Bounding an observable with 2-RDM conditions: 6 electrons in 5 orbitals of the molecule C1=CNC1 with its C2–N bond stretched to 1.80 Å

The molecule C₃H₅N (SMILES C1=CNC1, with its heavy atoms numbered from the left), with its C2–N bond stretched from 1.41 to 1.80 Å. Bond lengths in Å: C1–C2 1.32; C1–H5 1.08. We keep 6 electrons in 5 atom-centred combinations of RHF/cc-pVDZ orbitals, and freeze the other 24. They are 1 = sp(C1→H5), 2 = s(H5), 3 = sp(N), 4 = p(C1), 5 = p(C2).

H = Σ h_pq E_pq + ½ Σ (pq|rs)(E_pq E_rs − δ_qr E_ps), where E_pq = a_p†a_q + b_p†b_q, and a and b annihilate up and down electrons. Our bounds are for this finite model, defined by these rounded integrals, with h_pq = h_qp, (pq|rs) = (qp|rs) = (rs|pq) and all others zero. All energies are in millihartree.
h11 = −2272, h22 = −1759, h33 = −2087, h44 = −2067, h55 = −1746, h12 = −426, h13 = −17, h14 = −4, h15 = −2, h23 = 21, h24 = −4, h25 = 4, h34 = 4, h35 = −43, h45 = −130
(11|11) = 836, (11|22) = 510, (11|33) = 198, (11|44) = 619, (11|55) = 314, (22|22) = 797, (22|33) = 151, (22|44) = 379, (22|55) = 224, (33|33) = 762, (33|44) = 212, (33|55) = 253, (44|44) = 612, (44|55) = 337, (55|55) = 602
(12|12) = 15, (13|13) = 1, (14|14) = 69, (15|15) = 2, (24|24) = 5, (35|35) = 1, (45|45) = 7
(11|14) = 1, (11|34) = 1, (11|35) = −2, (11|45) = −22, (22|12) = 23, (22|14) = 1, (22|23) = −1, (22|25) = 1, (22|35) = −1, (22|45) = −8, (33|12) = −6, (33|13) = −3, (33|14) = 2, (33|15) = −1, (33|23) = −1, (33|24) = 1, (33|25) = −1, (33|34) = 2, (33|35) = −4, (33|45) = −1, (44|12) = −13, (44|13) = 2, (44|14) = 1, (44|23) = −1, (44|34) = 2, (44|35) = −1, (44|45) = −11, (55|12) = −7, (55|13) = 3, (55|23) = −1, (55|34) = 2, (55|35) = −7, (55|45) = −10
(12|45) = 1, (14|15) = −9, (14|24) = 3

We want two-sided bounds on A = E21², twice the amplitude for moving a pair from sp(C1→H5) to s(H5), in the lowest singlet. Which conditions matter for it? The variational 2-RDM (two-electron reduced density matrix) lower bound, or bootstrap, is a semidefinite program. Its unknowns are the one- and two-body moments (expectation values), and it minimizes ⟨H⟩ under conditions that the true state meets. The moments that it finds, the minimizer, need not be those of any state. They can be taken real, and averaged over spin rotations. We start with the sum rules ⟨N⟩ = 6, ⟨E_pq N⟩ = 6⟨E_pq⟩ and ⟨S²⟩ = 0, and with ⟨O†O⟩ ≥ 0 for every O that removes two electrons (the P condition), adds two (Q) or moves one (G). To bound A, we minimize ⟨A⟩ or ⟨−A⟩ instead, with the ceiling ⟨H⟩ ≤ −8262.84, which is just above the energy of the trial state. At each step we try further conditions, going on to larger ones, up to a limit, if none gains much. We shortlist them by their results, and from that list keep the cheapest that narrows the range at least half as much as the best. Tables also give the gain in the energy bound.

For orbital 1, say, α1 = a1†a1, β1 = b1†b1, α1′ = 1 − α1, n1 = E11, m1 = 2 − n1, q1 = n1 − 1, S1 is its spin, and s1 projects on single occupation. A configuration lists the number of electrons in each orbital. We compare with a trial state, here the lowest singlet eigenvector, at −8262.849. Its main configurations, with their weights rounded down, are 11211 38.8%, 20211 18.1%, 02211 10.3%, 11202 9.4%, 11220 8.3%, 20202 5.3%. Numbers are computed in floating point unless they are called proved. Proved bounds are rounded outwards. Unproved energies and gains can be off by 1 in their last digit, as we round them so that they add up. Working uses the printed numbers, an expectation value given without working uses the unrounded moments, and a 0 may be a small number rounded.

The trial state has ⟨A⟩ = 0.4054. Adding λA to H, made Hermitian, would change its energy by λ⟨A⟩ − ½χλ² to second order, with χ = 0.29 per hartree. So actual states with a small extra energy g can shift ⟨A⟩ by about √(2χg). P, Q and G bound the energy by −8264.518, which is g = 1.678 below the ceiling, and that suggests a range of ±0.0312. Diagonalizing H + λA for all λ shows that actual singlet states within that g shift it by −0.0312 and +0.0312 at most.

Step 1. The range is 0.3704 to 0.4312, a width of 0.0608. We always look at the end that is further from the trial state's value. Here that is the lower end, the minimizer of ⟨A⟩. We show a few of the moments, rounded, in units of 10⁻⁴. We mostly pick ones that differ a lot from the trial state's, or that A or a test below depends on.
moment | meaning | trial state | minimizer
q1 | excess electrons in sp(C1→H5) | 1209 | 1344
S1·S2 | spin correlation of sp(C1→H5) and s(H5) | −4296 | −4534
S1·S4 | spin correlation of sp(C1→H5) and p(C1) | 170 | 295
S2·S5 | spin correlation of s(H5) and p(C2) | 167 | 292
E21² | a pair from sp(C1→H5) to s(H5) | 4054 | 3704
E21m1 | an electron from sp(C1→H5) to s(H5), times holes in sp(C1→H5) | 4170 | 3957
E41E51 | electrons from sp(C1→H5) to p(C1) and from sp(C1→H5) to p(C2) | 70 | 304
Against the trial state, the minimizer changes the terms of H that move no electrons by −13.18. Among the others, it saves most on moving a pair from sp(C1→H5) to s(H5) (−0.52), then two electrons from sp(C1→H5) to p(C1) and p(C2) (−0.42).

In the first two steps we search separately for broken equations ⟨[H, E_pq]⟩ = 0, and may reserve a numbered test for one of them, even if other kinds of test promise more. To find the other numbered tests, we scan thousands of simple inequalities at the minimizer, and pick a few that it breaks, favouring short ones with a large estimated gain.

(1) An eigenstate's energy doesn't change to first order when sp(C1→H5) is rotated into s(H5), so ⟨[H, E21]⟩ = 0. We write out the commutator's largest terms, with the moments as plain numbers, and add the others last.
⟨[H, E21]⟩ = ⟨−206 E21 + 296 E21m1 + 257 E21n2 − 448 q1 + 448 q2 − 64 E41E24 − 46 S1·S2 + …⟩ = −206(0.9604) + 296(0.3957) + 257(0.3962) − 448(0.1344) + 448(−0.1333) − 64(−0.4614) − 46(−0.4534) + 29.81 ≈ −18.63, which is impossible.

Erdahl's T2 condition is ⟨O†O + OO†⟩ ≥ 0 for any sum O of products of a creator followed by two annihilators. The three-body terms cancel.
(2) This tests the spins and occupations of sp(C1→H5), s(H5) and p(C1) with the T2 operators u = b1†a1a2 and v = b4†a2a4, writing (u,v) for ⟨u†v + vu†⟩.
(u,u) = ⟨α1β1′α2 + α1′β1α2′⟩ = ⟨½ s1 + ⅔ S1·S2⟩ = ½(6051) + ⅔(−4534) ≈ 2.8
(v,v) = ⟨α2α4β4′ + α2′α4′β4⟩ = ⟨½ s4 + ⅔ S2·S4⟩ = ½(6868) + ⅔(−295) ≈ 3237
(u,v) = ⟨a1†b4†b1a4⟩ = ⟨−⅔ S1·S4⟩ = −⅔(295) ≈ −197
For O = 20u + v, (O,O) = 400(2.8) + 3237 + 40(−197) = −3523, which is impossible. The trial state gives 2433.

T1 is like T2, but for products of three annihilators. Braces limit O to some orbitals. Three sets in braces give the orbitals for each of O's three factors. Doublet or quartet limits O to that spin. The Brillouin conditions are ⟨[H, E_pq]⟩ = 0, which holds in any eigenstate.
A condition's cost is its number of Lagrange multipliers: one for an equation or inequality, and r(r + 1)/2 for each spin block with r rows, which makes 1000 for P, Q and G.
To search for good orbitals for a type of condition, we estimate the gains of many choices for the end that we look at, solve with up to three of the most promising, and list the best for that end. Other candidates may just take the orbitals of a numbered test. In all we solve with 11 conditions, and list 6.
condition | cost | energy gain | least ⟨A⟩ | greatest ⟨A⟩ | width
(1) alone | 1 | 0.000 | 0.3716 | 0.4304 | 0.0588
(2) with any coefficients | 3 | 0.133 | 0.3729 | 0.4310 | 0.0581
Brillouin conditions | 10 | 0.000 | 0.3716 | 0.4303 | 0.0587
T1 on {1,2,4} | 37 | 0.295 | 0.3749 | 0.4302 | 0.0553
T2 on {4,5}†{1,2}{1,2} | 39 | 0.767 | 0.3819 | 0.4271 | 0.0452
quartet T2 on {1,2,4} | 45 | 0.359 | 0.3755 | 0.4296 | 0.0541
The Brillouin conditions close 0% of the energy gap, and 3% of the range. We keep T2 on {4,5}†{1,2}{1,2}.

Step 2. We look at the lower end, the minimizer of ⟨A⟩.
moment | meaning | trial state | minimizer
s2 | s(H5) singly occupied | 5748 | 5936
s4 | p(C1) singly occupied | 6829 | 6804
S1·S2 | spin correlation of sp(C1→H5) and s(H5) | −4296 | −4438
E21² | a pair from sp(C1→H5) to s(H5) | 4054 | 3819
E41² | a pair from sp(C1→H5) to p(C1) | −80 | −182

(3) This tests the amplitude for moving an electron from sp(N) to p(C2) with the T2 operators u = b4†a4a5, v = b4†a3a4 and w = b1†a1a5.
(u,u) = ⟨α4β4′α5 + α4′β4α5′⟩ = ⟨½ s4 + ⅔ S4·S5⟩ = ½(6804) + ⅔(−5037) = 44
(v,v) = ⟨α3α4β4′ + α3′α4′β4⟩ = ⟨½ s4 + ⅔ S3·S4⟩ = ½(6804) + ⅔(−64) ≈ 3359
(w,w) = ⟨α1β1′α5 + α1′β1α5′⟩ = ⟨½ s1 + ⅔ S1·S5⟩ = ½(5927) + ⅔(−190) ≈ 2837
(u,v) = ⟨−a5†a3α4 + a5†a3β4⟩ = ⟨⅙ E53 + ⅙ E53q4 + ⅓ E43E54⟩ = ⅙(1136) + ⅙(373) + ⅓(−1900) ≈ −382
(u,w) = ⟨−a1†b4†b1a4⟩ = ⟨⅔ S1·S4⟩ = ⅔(189) = 126
(v,w) = 0
For O = 18u + 2v − w, (O,O) = 324(44) + 4(3359) + 2837 + 72(−382) − 36(126) − 4(0) = −1511, which is impossible. The trial state gives 966.

We solve with 12 conditions, and list 6.
condition | cost | energy gain | least ⟨A⟩ | greatest ⟨A⟩ | width
(3) alone | 1 | 0.051 | 0.3827 | 0.4269 | 0.0442
(3) with any coefficients | 6 | 0.063 | 0.3828 | 0.4268 | 0.0440
Brillouin conditions | 10 | 0.007 | 0.3829 | 0.4265 | 0.0436
T1 on {1,4,5} | 37 | 0.037 | 0.3824 | 0.4267 | 0.0443
quartet T2 on {1,2,5} | 45 | 0.023 | 0.3822 | 0.4269 | 0.0447
quartet T2 on {1,2}†{1,4,5}{2,4,5} | 78 | 0.270 | 0.3856 | 0.4241 | 0.0385
We keep quartet T2 on {1,2}†{1,4,5}{2,4,5}.

Step 3. We look at the lower end, the minimizer of ⟨A⟩.
moment | meaning | trial state | minimizer
q5 | excess electrons in p(C2) | 350 | 371
s2 | s(H5) singly occupied | 5748 | 5911
S1·S2 | spin correlation of sp(C1→H5) and s(H5) | −4296 | −4415
E21² | a pair from sp(C1→H5) to s(H5) | 4054 | 3856
E41² | a pair from sp(C1→H5) to p(C1) | −80 | −136

(4) X = q4 + q5, the electrons in p(C1) and p(C2) less 2, takes integer values, so X² ≥ X.
⟨X⟩ = ⟨q4 + q5⟩ = −223 + 371 = 148
⟨X²⟩ = ⟨2 − s4 − s5 + 2 q4q5⟩ = 20000 − 6821 − 6788 + 2(−3125) = 141
⟨½X(X − 1)⟩ = ½(141) − ½(148) = −3.5, which is impossible. The trial state gives 2.7.

We can ask that a few orbitals have a positive reduced density matrix, with only the electron numbers and spins that the other orbitals can complete. Its higher moments are new unknowns, shared with any other condition on those orbitals. A triangle inequality says that the probabilities of an occupation pattern on three spin orbitals and of its opposite have a nonnegative sum.
We solve with 13 conditions, and list 7.
condition | cost | energy gain | least ⟨A⟩ | greatest ⟨A⟩ | width
(4) for every choice of orbitals | 10 | 0.019 | 0.3860 | 0.4239 | 0.0379
Brillouin conditions | 10 | 0.006 | 0.3865 | 0.4236 | 0.0371
density matrix of {4,5} | 15 | 0.019 | 0.3860 | 0.4239 | 0.0379
T1 on {1,4,5} | 37 | 0.028 | 0.3861 | 0.4237 | 0.0376
density matrix of {1,4,5} | 91 | 0.319 | 0.3914 | 0.4188 | 0.0274
T1 on {2}{1,2,4}{1,3,5} | 120 | 0.324 | 0.3916 | 0.4188 | 0.0272
all triangle inequalities | 240 | 0.000 | 0.3856 | 0.4241 | 0.0385
We keep the density matrix of {1,4,5}.

Step 4. We look at the lower end, the minimizer of ⟨A⟩.
moment | meaning | trial state | minimizer
s1 | sp(C1→H5) singly occupied | 5746 | 5857
s2 | s(H5) singly occupied | 5748 | 5867
S1·S2 | spin correlation of sp(C1→H5) and s(H5) | −4296 | −4382
E21² | a pair from sp(C1→H5) to s(H5) | 4054 | 3914
E41² | a pair from sp(C1→H5) to p(C1) | −80 | −107

We solve with 6 conditions, and list 4.
condition | cost | energy gain | least ⟨A⟩ | greatest ⟨A⟩ | width
Brillouin conditions | 10 | 0.009 | 0.3921 | 0.4183 | 0.0262
density matrix of {1,2,4} | 91 | 0.192 | 0.3966 | 0.4139 | 0.0173
doublet T1 on {1,4}{1,2,4}{2,4,5} | 136 | 0.174 | 0.3958 | 0.4144 | 0.0186
all triangle inequalities | 240 | 0.000 | 0.3914 | 0.4188 | 0.0274
We keep the density matrix of {1,2,4}.

T2′ extends T2 by letting each of its two squares add its own single annihilators, on any of the same orbitals, to O.
For comparison, we add whole conditions to P, Q and G in place of ours.
condition | cost | energy gap | width | width with the Brillouin conditions too
all of T1 | 875 | 0.048 | 0.0115 | 0.0112
all of T2′ | 10455 | 0.002 | 0.0050 | 0.0048

For the conditions that we kept, the Lagrange multipliers write A and −A as constants plus terms with nonnegative expectation values (sum-of-squares certificates, too long to print). Rounding them and the trial state, checking in exact arithmetic and rounding the result outwards proves 0.3965 ≤ ⟨A⟩ ≤ 0.4140.